Pairing of 50 active electrons in shells of a spherical metal cluster: quasi-spin bounds

Above 14 frozen levels, the model keeps six levels (2g, 3d, 4s, 1k, 2h, 3f) at ε = 0, 1.5, 2.1, 2.7, 3.1, 5.1 (in model units), with room for Ω = 9, 5, 1, 17, 11, 7 time-reversed pairs. All 50 electrons are paired (seniority 0). With p_j pairs in level j, and S₊ = Σ S_j₊ creating a pair in any state,
H = 3 p₂ + 4.2 p₃ + 5.4 p₄ + 6.2 p₅ + 10.2 p₆ − G S₊S₋, G = 0.05.
Bound the lowest energy E in this sector.

Bounds are rounded outwards (lower ones down, upper ones up), and the terms that go into them to the safe side. Gaps come from the printed numbers, unless stated otherwise.

The levels are quasi-spins 9/2, 5/2, 1/2, 17/2, 11/2, 7/2, with S_j₊S_j₋ = p_j(Ω_j − p_j + 1). The Fermi sea p = (9, 5, 1, 10, 0, 0) gives E ≤ 73.2 − 0.05·(9·1 + 5·1 + 1·1 + 10·8) = 68.45. The total quasi-spin is ≤ 25, so its Casimir gives S₊S₋ ≤ 25·26 = 650 and E ≥ 73.2 − 0.05·650 = 40.7. The state φ that attains 650 fills each level to 1/2, and has energy (1/2)·250.6 − 32.5 ≤ 92.80.

Schur complement. The state φ draws 25 of 50 places without replacement, so its energy variance is (25·25/49)·[1709.48/50 − (250.6/50)²] ≤ 115.682. Orthogonal to φ the quasi-spin is ≤ 24, so S₊S₋ ≤ 24·25 and H ≥ 73.2 − 0.05·600 = 43.2. The lower root of (92.8 − E)(43.2 − E) = 115.682 gives E ≥ 40.96.

Two-level pieces. Write H as a sum of five pieces, each with one step of the spectrum and a share of G, so that E is at least the sum of their minima. With q pairs above level k, a piece is tridiagonal in q, for two quasi-spins that Perron–Frobenius makes maximal.
k | piece | quasi-spins | q | lowest ≥
1 | 3 q − 0.008 S₊S₋ | 9/2, 41/2 | 16 to 25 | 44.515
2 | 1.2 q − 0.014 S₊S₋ | 7, 18 | 11 to 25 | 8.082
3 | 1.2 q − 0.015 S₊S₋ | 15/2, 35/2 | 10 to 25 | 6.777
4 | 0.8 q − 0.0125 S₊S₋ | 16, 9 | 0 to 18 | −3.794
5 | 4 q − 0.0005 S₊S₋ | 43/2, 7/2 | 0 to 7 | −0.238
Piece 5 has diagonal (−0.2375, 3.7565, 7.7525, 11.7505, 15.7505, 19.7525, 23.7565, 27.7625) and off-diagonal −0.0005·(√3325, √5760, √7245, 88, √7245, √5760, √3325). Shifted by 0.238, its pivots are 0.000500, 2.33, 7.99, 12.0, 16.0, 20.0, 24.0, 28 > 0.
Summing all five, E ≥ 55.34.

Cauchy–Schwarz. Here the hole ordering S₊S₋ = S₋S₊ does better. With weights w = 0.08, 0.1, 0.04, 0.4, 0.26, 0.12 of sum 1, S₋S₊ ≤ Σ S_j₋S_j₊/w_j, so H ≥ Σ f_j(p_j) with convex f_j:
f₁ = −(0.05/0.08)(p + 1)(9 − p), increments −4.38, −3.13, −1.88, −0.63, …, 5.63
f₂ = 3 p − (0.05/0.1)(p + 1)(5 − p), increments 1.50, 2.50, 3.50, 4.50, 5.50
f₃ = 4.2 p − (0.05/0.04)(p + 1)(1 − p), increments 5.45
f₄ = 5.4 p − (0.05/0.4)(p + 1)(17 − p), increments 3.53, 3.78, 4.03, 4.28, …, 7.53
f₅ = 6.2 p − (0.05/0.26)(p + 1)(11 − p), increments 4.47, 4.85, 5.24, 5.62, …, 8.32
f₆ = 10.2 p − (0.05/0.12)(p + 1)(7 − p), increments 8.12, 8.95, 9.78, 10.62, 11.45, 12.28, 13.12
The 25 smallest increments end at 5.50 (next: 5.53) and give p = (8, 5, 1, 8, 3, 0), so E ≥ −5.625 + 15 + 4.2 + 33.075 + 12.446 − 2.917 ≥ 56.17.

Barta. No off-diagonal element of H is positive, so E is at least the least local energy Hψ/ψ of any ψ > 0. With the amplitude Π x_j^p_j on each placement of the 25 pairs, Hψ/ψ = Σ 2ε_j p_j − G[25 + (Σ p_j/x_j)(Σ (Ω_j − p_j) x_j)]. For x = 1, 0.748, 0.508, 0.306, 0.2, 0.107, the five lowest of the 10,452 fillings p and the highest are
(9, 5, 0, 0, 11, 0): 83.2 − 0.05·(25 + 70.685·6.459) ≥ 59.12
(9, 0, 0, 5, 11, 0): 95.2 − 0.05·(25 + 80.34·8.669) ≥ 59.12
(9, 5, 1, 10, 0, 0): 73.2 − 0.05·(25 + 50.333·5.091) ≥ 59.13
(9, 5, 1, 0, 10, 0): 81.2 − 0.05·(25 + 67.653·6.151) ≥ 59.14
(9, 5, 1, 9, 1, 0): 74 − 0.05·(25 + 52.065·5.197) ≥ 59.22
(0, 5, 1, 14, 0, 5): 145.8 − 0.05·(25 + 101.134·12.332) ≥ 82.19
So E ≥ 59.12.

The projected BCS state (S₁₊ + 0.49 S₂₊ + 0.3 S₃₊ + 0.16 S₄₊ + 0.11 S₅₊ + 0.032 S₆₊)²⁵|0⟩/25! has a squared norm of about 3.60×10⁻¹⁴, the t²⁵ coefficient of (1 + t)⁹ (1 + 0.2401 t)⁵ (1 + 0.09 t) (1 + 0.0256 t)¹⁷ (1 + 0.0121 t)¹¹ (1 + 0.001024 t)⁷. It has ⟨p⟩ ≈ 8.75, 4.46, 0.754, 7.75, 3.07, 0.215 and, from unrounded values, Σ 2ε_j⟨p_j⟩ ≤ 79.6216 and ⟨S₊S₋⟩ ≥ 354.5797, so E ≤ 79.6216 − 0.05·354.5797 ≤ 61.893. Barta's least and greatest local energies Hψ/ψ for a converged ψ > 0 (10,452 components, 0.4 s) give 61.870 ≤ E ≤ 61.871, with ⟨p⟩ ≈ 8.75, 4.47, 0.761, 7.89, 2.92, 0.215. That upper bound is a gain of 6.579 on the sea, of which this projected state misses 0.33%.

The column G = 0.05 gives the gap from each lower bound above to 61.871, as a share of that gain. The other two use their own gains, and retuned, unrounded bounds.
method | G = 0.0125 | G = 0.05 | G = 0.2 | time
Casimir | 2023% | 322% | 59% | <1 ms
Schur | 2492% | 318% | 48% | <1 ms
two-level pieces | 556% | 99% | 10% | 0.1 s
Cauchy–Schwarz | 416% | 87% | 33% | 0.1 s
Barta | 174% | 42% | 5.1% | 0.1 s